Glauber dynamics of the Widom–Rowlinson mixture on the Lieb lattice

Every site of the Lieb lattice (each corner site has 4 neighbours; each edge site has 2 neighbours) has a particle A or B, or none (0). A configuration's weight has a factor 0 per bond that joins A to B, 2 per particle on corner sites and 1/3 per particle on edge sites. At rate 1 each site is redrawn given the rest. Bound the generator's least nonzero decay rate Δ, for all large periodic systems whose sides are multiples of 6 cells.

All bounds and ranges are rounded outwards (lower limits down, upper ones up). The percentage width comes from the printed bounds.

Dobrushin's bound. A one-site difference between two coupled copies heals at rate 1. It spreads to a neighbour no faster than its influence, the total variation by which it changes that neighbour's law. So Δ ≥ 1 − Σ influence. Throughout, outside neighbours are treated as independent, even if shared or adjacent, which only adds cases. A site's law, as one neighbour (the partner) changes, with one row for each value of its odds, up to symmetry:
other neighbours | odds A:0:B without the partner | odds if the partner is A, 0, B | influence
corner site:
AAB | 0:1:0 | 0:1:0, 0:1:0, 0:1:0 | 0
000 | 2:1:2 | 2:1:0, 2:1:2, 0:1:2 | 2/3
AAA | 2:1:0 | 2:1:0, 2:1:0, 0:1:0 | 2/3
edge site:
0 | 1:3:1 | 1:3:0, 1:3:1, 0:3:1 | 1/4
A | 1:3:0 | 1:3:0, 1:3:0, 0:1:0 | 1/4
Here weighting corner and edge sites 6:7 multiplies each term by the neighbour's weight over the site's, and 1 − max((14/3)·1/4, (12/7)·2/3) is −1/6, so it fails.

Pairs. Minus the generator is a sum H of projectors hₓ = 1 − (conditional average over site x), which commute unless adjacent, so H² ≥ H + Σ{h,h′} over bonds. Also {h,h′} ≥ −c(th + h′/t) for any t > 0, with c the two sites' maximal correlation given the rest. The largest distinct values:
their odds without each other | joint weights | c²
2:1:0, 1:3:1 | [[2,6,0], [1,3,1], [0,0,0]] | 2/15
2:1:0, 0:3:1 | [[0,6,0], [0,3,1], [0,0,0]] | 6²/(6·4·9·1) = 1/6
2:1:2, 1:3:0 | [[2,6,0], [1,3,0], [0,6,0]] | 1/10
So c ≤ 0.4083. Then weighting corner and edge sites 7:5 multiplies each term by the neighbour's weight over the site's, and 1 − max((20/7)·0.4083, (14/5)·0.4083) is about −0.17, so it fails.

Clusters. A semidefinite program shares the products in H² among the bonds and the connected sets of k sites, so that each set's Σb{h,h′} + Σah is ≥ 0 for every boundary. Then Δ ≥ 1 − Σa, summed over the sets that contain a site.
k | shapes | boundary cases | Δ ≥ (each a constant) | Δ ≥ (each a depends on the neighbours) | unknowns in the latter | seconds
2 | 1 | 12 | fails (≈ −0.15) | fails (≈ −0.14) | 14 | 0.03
3 | 2 | 46 | 0.0942 | 0.111 | 48 | 0.1
4 | 2 | 90 | 0.136 | 0.158 | 80 | 0.9
Without the positive products of non-neighbours, k = 4 gives 0.0244.

Upper bound. Δ ≤ ⟨H²⟩/⟨H⟩ for any test function. Take Σεₓuₓ, with u = 1, 0, −1 on A, 0, B and ε of one sign. With dₓ = hₓuₓ, the ratio is 1 + 2Σ_bonds Re(ε*ε′)⟨dd′⟩/Σ_sites |ε|²⟨d²⟩. Each average lies between its extremes over all boundary conditions of a surrounding patch:
patch | ⟨d²⟩ corner | ⟨d²⟩ edge | ⟨dd′⟩ | Δ ≤
6 sites (0.01 s) | 0.337 to 0.479 | 0.157 to 0.269 | −0.111 to −0.051 | 0.599
10 sites (0.03 s) | 0.337 to 0.447 | 0.16 to 0.185 | −0.075 to −0.0546 | 0.466
12 sites (0.2 s) | 0.357 to 0.445 | 0.165 to 0.185 | −0.0717 to −0.0546 | 0.465
Per cell, the last is 1 + (−8·0.0546)/(0.445 + 2·0.185). So 0.158 ≤ Δ ≤ 0.465, a width of 66% of the upper bound.